Weighted clusters for the mixed-spin (1/2, 1) XY model on the hexagonal pyrochlore lattice, J = (1, 0.8), Δ = 0

Spins 1/2 (A sites) and 1 (B sites) sit on the infinite hexagonal pyrochlore lattice (corner-sharing tetrahedra on the sites of hexagonal diamond). Its 3D cell has eight sites (A1 to A6, B1, B2), and A2(1,1,0) is A2 shifted by (1,1,0) cells. Each cell's 24 bonds form two symmetry classes:
class 1, J₁ = 1: A1–A2, A1–A2(1,1,0), A1–A3, A1–A3(1,0,0), A2–A3, A2–A3(0,−1,0), A4–A5, A4–A5(0,1,0), A4–A6, A4–A6(1,1,0), A5–A6, A5–A6(1,0,0) (making sheets)
class 2, J₂ = 0.8: A1–B1(1,0,0), A1–B2, A2–B1(0,−1,0), A2–B2, A3–B1, A3–B2, A4–B1, A4–B2(0,1,1), A5–B1, A5–B2(0,0,1), A6–B1, A6–B2(−1,0,1) (making a connected net)
H = Σ J (SˣᵢSˣⱼ + SʸᵢSʸⱼ + Δ SᶻᵢSᶻⱼ) counts each bond once, with Δ = 0 and ħ = 1. Bound the ground-state energy per site, e.

Bounds are rounded outwards (lower ones down, upper ones up), and the levels in the term-by-term sum down; a tiny safety margin can shift even round values. Gaps and percentages come from the printed numbers.

Let t₁, t₂ be the means of ⟨SˣSˣ + SʸSʸ⟩ over each class and z₁, z₂ those of ⟨SᶻSᶻ⟩ over each class. Then e = 1.5 t₁ + 1.2 t₂. One bond splits by its total Sᶻ, with levels −0.5, 0.5, 0 in class 1; ±√0.32, 0 in class 2. Term by term, e ≥ −(3/2) × 0.5 − (3/2) × 0.5657 > −1.5986.

Any state bounds e from above. These repeat a unit along the given cell vectors, perhaps with commuting or disjoint gates on top, so that interval arithmetic can evaluate them on the infinite lattice.
optimized unit | repeated by | e ≤
eight unentangled spins | (1,0,0) (0,1,0) (0,0,1) | −0.3474
eight spins with 24 commuting gates exp(−iθSᶻSᶻ), one a bond, in local axes | (1,0,0) (0,1,0) (0,0,1) | −0.4023
one 13-site and one 11-site cluster | (1,2,−1) (1,0,0) (0,1,1) | −0.3897
two 12-site clusters joined by six 4-site gates | (2,1,0) (1,2,0) (0,0,1) | −0.4177

For Anderson's cluster bound, spread one cell's total couplings, 12 for t₁, 9.6 for t₂, 0 for z₁ and 0 for z₂, over the matching terms in a cluster, to make an operator W. Averaged over its symmetry copies, ⟨W⟩ = 8e in the ground state, so e ≥ λ/8 for its lowest eigenvalue λ. The weights can be tuned, and other terms added with weights that cancel over equivalent places, since neither changes that average. These are six of 49 clusters tried with tuned weights, each the best trade-off of bound and simplicity in its size range, except III, picked as a weaker contrast:
I, A1 with four of its six neighbours: A1, A2, A3, B2, A2(1,1,0)
II, a tetrahedron with two of its twelve neighbours: A1, A2, A3, B2, A3(0,−1,0), A1(−1,−1,0)
III, B1 with its six neighbours: B1, A3, A4, A5, A6, A1(−1,0,0), A2(0,1,0)
IV, a tetrahedron with four of its twelve neighbours: A1, A2, A3, B2, B1(0,−1,0), A3(0,−1,0), A1(−1,−1,0), A4(0,−1,−1)
V, a triangle with seven of its ten neighbours: A1, A2, B2, A3, A3(1,0,0), A3(0,−1,0), A1(−1,−1,0), A2(1,1,0), B1(1,0,0), B1(0,−1,0)
VI, a triangle with its ten neighbours: A1, A2, B2, A3, A5(0,0,−1), A3(1,0,0), A3(0,−1,0), A1(−1,−1,0), A2(1,1,0), B1(1,0,0), B1(0,−1,0), A4(0,−1,−1), A6(1,0,−1)

The table has certified lower bounds on e, with the number of free weights in brackets. The gap is from a row's best bound to the best trial state's energy, relative to that energy's magnitude, 0.4177.
cluster | sites | bonds by class | equal weights | tuned weights | added one- and two-site terms | added three-site terms | gap | seconds
I | 5 | 4+3 | −0.6694 | −0.5249 (10) | none free | −0.5248 (14) | 26% | 0.2
II | 6 | 6+3 | −0.6911 | −0.5154 (8) | none free | −0.5153 (10) | 23% | 0.3
III | 7 | 6+6 | −0.5329 | none free | none free | none free | 28% | 0.2
IV | 8 | 6+7 | −0.5745 | −0.4861 (14) | −0.4861 (17) | −0.4836 (37) | 16% | 1
V | 10 | 9+9 | −0.4973 | −0.4787 (16) | −0.4775 (27) | −0.4734 (69) | 13% | 10
VI | 13 | 12+12 | −0.5033 | −0.4741 (24) | −0.4729 (49) | not run | 13% | 44
On VI, tuned weights close 34% of the gap from −0.5033 and added one- and two-site terms 1.4%. The 6 sites of II beat the 7 of III by 0.0176.

Number the sites of IV from 1 to 8. Each row's terms share its weight evenly.
for | terms | equal weight | mean in a ground state of that W | tuned weight
t₁ | 1–2, 2–3 | 4 | 0.000 | 4.347
t₁ | 1–3 | 2 | −0.500 | 1.659
t₁ | 2–6, 2–7 | 4 | 0.000 | 4.342
t₁ | 6–7 | 2 | −0.500 | 1.652
t₂ | 1–4, 3–4 | 96/35 | 0.000 | 2.923
t₂ | 2–4 | 48/35 | −0.563 | 1.88
t₂ | 2–5 | 48/35 | −0.640 | 1.879
t₂ | 4–8 | 48/35 | −0.689 | 0
t₂ | 5–6, 5–7 | 96/35 | 0.000 | 2.918
z₁ | 1–2, 2–3 | 0 | 0.000 | 0.233
z₁ | 1–3 | 0 | −0.250 | −0.242
z₁ | 2–6, 2–7 | 0 | 0.000 | 0.243
z₁ | 6–7 | 0 | −0.250 | −0.234
z₂ | 1–4, 3–4 | 0 | 0.000 | −0.197
z₂ | 2–4 | 0 | −0.108 | 0.195
z₂ | 2–5 | 0 | −0.142 | 0.195
z₂ | 4–8 | 0 | −0.221 | 0
z₂ | 5–6, 5–7 | 0 | 0.000 | −0.193
Equal weights let t₂ be −0.689 on 4–8 but 0.000 on the equivalent 1–4. Tuning gives these two terms the weights 0 and 1.5, and both means become −0.275 in a mixture of the tuned W's lowest states. For total Sᶻ = 0, 1, 2, 3, 4, W's lowest levels are −3.8886, −3.8886, −3.8884, −3.2087, −2.4858, and no other sector goes below the least of them. With these rounded weights, interval Cholesky factorization proves W ≥ −3.8886, so e ≥ −0.4861.

The best lower bound is the table's entry for VI with added one- and two-site terms, whose certificate isn't printed. So −0.4729 ≤ e ≤ −0.4177, which is 0.0703 to 0.1255 below the unentangled state's −0.3474.
uncertified mean | optimum of cluster VI | best trial state | difference × coefficient in e
t₁ | −0.1018 | −0.0886 | 0.0198
t₂ | −0.2668 | −0.2374 | 0.0353
z₁ | −0.0440 | −0.0289 | 0.0000
z₂ | −0.0724 | −0.0513 | 0.0000
The last column adds up to 0.0551, which differs from cluster VI's gap of 0.0552 owing to rounding.

Retuning cluster V, without added terms, at other values of Δ gives these bounds, beside its uncertified means:
Δ | e ≥ | t₁ | t₂ | z₁ | z₂
−0.6 | −0.5851 | 0.00 | 0.00 | 0.25 | 0.50
−0.4 | −0.4258 | −0.10 | −0.26 | −0.02 | −0.05
−0.2 | −0.4498 | −0.11 | −0.26 | −0.04 | −0.07
0.2 | −0.5114 | −0.09 | −0.29 | −0.04 | −0.10
0.4 | −0.5475 | −0.07 | −0.31 | −0.03 | −0.11
0.8 | −0.6266 | −0.05 | −0.33 | −0.03 | −0.14
Used as a trial state at another Δ, the original ground state has energy e + (1.5 z₁ + 1.2 z₂)(Δ), which can't be below that row's bound. Since e ≤ −0.4177, Δ = 0.8 gives 1.5 z₁ + 1.2 z₂ ≥ (−0.6266 + 0.4177)/0.8 ≥ −0.262 and Δ = −0.4 gives 1.5 z₁ + 1.2 z₂ ≤ (−0.4258 + 0.4177)/(−0.4) ≤ 0.021.